Quantum bond vibrations in a C₁₄H₈ skeleton with one four-membered ring, one five-membered ring, one six-membered ring and one seven-membered ring

In a Su–Schrieffer–Heeger model without Coulomb terms, 14 π electrons in all, each of spin ½, move on 14 carbon atoms, bonded along 1–2–3–4–5–1, 2–11–12–13–14–9–10–11, 3–10, 4–6–7–8–9. The one-electron matrix h has −t on each of the 17 bonds, and each t is the coordinate of its own untruncated oscillator, with the potential (t − 1)²/κ and the quantum ω. In units of an unstrained bond's hopping, κ = 0.6 and ω = 0.2. Enclose the ground energy E, counted from the free oscillators' zero-point energy.

Bounds are rounded outwards (lower ones down, upper ones up), and both terms of a bond's energy are rounded so as to lower it. The tables' gaps come from the printed numbers.

At t = 1, det(x + h) = (x − 1)(x + 1)(x¹² − 16x¹⁰ + 92x⁸ − 2x⁷ − 235x⁶ + 12x⁵ + 258x⁴ − 18x³ − 92x² + 4). The occupied Hückel levels are −2.619, −1.913, −1.756, −1.240, −1.000, −0.869, −0.218, which before rounding give −19.229. A Lewis structure that doubles 1–5, 2–11, 3–10, 4–6, 7–8, 9–14, 12–13, at t = 1.6, gives E ≤ −7·2.6 = −18.2.

At any geometry the electrons' energy is at least −tr|X|, with X = h − μ, and tr|X| ≤ tr(A + XA⁻¹X)/2 for every matrix A > 0. That is quadratic in the t's, so H lies above a set of softened harmonic oscillators. For μ = 0 and a diagonal A, each atom adds −A/2. A bond gains −ct², with c the mean of 1/A on its two atoms, and its ground energy is −c/(1 − κc) + (ω/2)(√(1 − κc) − 1).
A = 2.2, as in McClelland's bound, gives E ≥ −14·1.1 − 17(0.625 + 0.0148) = −26.2766. Better, take A = 2 on the eight atoms with two bonds and 2.4 on the six atoms with three bonds:
five bonds of type 2–2: c = 1/2, 1 − κc = 7/10, energy −0.7143 − 0.0164
six bonds of type 2–3: c = 11/24, 1 − κc = 29/40, energy −0.6322 − 0.0149
six bonds of type 3–3: c = 5/12, 1 − κc = 3/4, energy −0.5556 − 0.0134
So E ≥ −(8·2 + 6·2.4)/2 − 5·0.7307 − 6·0.6471 − 6·0.569 = −26.1501.

From above, relaxing the bonds to t = 1 + κp, with p the bond order, moves the levels to −3.43, −2.61, −2.37, −1.69, −1.39, −1.14, −0.42, at an elastic cost of 3.441. From the unrounded levels, that determinant gives E ≤ −22.644, and mixing in states with one phonon and one electron–hole pair gives E ≤ −22.749 (20 ms). The unrounded levels' HOMO–LUMO gap goes from 0.449 to 0.770. The tables give upper minus lower bound relative to the upper bound's gain over Hückel, here 3.520. The choice A = |X|, with μ at the Fermi level, makes the inequality exact at one geometry. At the relaxed one its diagonal is 1.81, 1.92, 1.87, 2.10, 1.71, 1.69, 1.84, 1.69, 2.13, 1.95, 2.00, 1.78, 1.84, 1.76. The first two rows are worked above, and each later bound is a separate certificate with a full matrix A.
A | E ≥ | gap
a number | −26.2766 | 100%
by number of bonds | −26.1501 | 97%
|X| with every t ≈ 1.34 | no bound: the oscillators are unstable | undefined
|X| at the relaxed geometry | −23.172 | 12%
optimized (10 ms) | −23.131 | 11%

At the relaxed geometry the comparison potential touches the true one and is convex, so for classical nuclei that geometry is the global minimum (to 10⁻⁶ in energy). The optimized A leaves frequencies of 0.54 to 0.87 times ω. Against the determinant it loses 0.487, 6.5% of that in the potential's minimum and 93.5% in zero-point energy, while the phonon admixture gains 0.105. Uncertified:
bonds | Hückel p | relaxed t | mean t in the lower bound
1–2 | 0.63 | 1.36 | 1.36
1–5 | 0.67 | 1.42 | 1.41
2–3 | 0.56 | 1.37 | 1.32
2–11 | 0.28 | 1.13 | 1.16
3–4 | 0.47 | 1.26 | 1.28
3–10 | 0.40 | 1.23 | 1.24
4–5 | 0.56 | 1.33 | 1.32
4–6, 9–10 | 0.57 | 1.36 | 1.34
6–7 | 0.65 | 1.38 | 1.38
7–8 | 0.66 | 1.41 | 1.40
8–9 | 0.55 | 1.32 | 1.31
9–14 | 0.50 | 1.29 | 1.30
10–11 | 0.51 | 1.31 | 1.30
11–12 | 0.71 | 1.45 | 1.42
12–13 | 0.56 | 1.32 | 1.33
13–14 | 0.75 | 1.47 | 1.44

one change | range of relaxed t | E ≥, relaxed A | E ≥, optimized A | E ≤ | gap
ω = 0.03 | as above | −22.724 | −22.723 | −22.662 | 1.8%
ω = 0.3 | as above | −23.436 | −23.352 | −22.794 | 16%
ω = 0.5 | as above | −23.963 | −23.768 | −22.871 | 25%
ω = 1 | as above | −25.281 | −24.710 | −23.024 | 44%
κ = 0.1 | 1.03 to 1.08 | −19.900 | −19.897 | −19.818 | 13%
κ = 0.2 | 1.05 to 1.15 | −20.563 | −20.555 | −20.405 | 13%
κ = 0.3 | 1.07 to 1.23 | −21.221 | −21.205 | −20.992 | 12%
κ = 1.2 | 1.19 to 1.96 | unstable | −26.930 | −26.278 | 9.2%
κ = 1.5 | 1.21 to 2.23 | unstable | −28.830 | −28.068 | 8.6%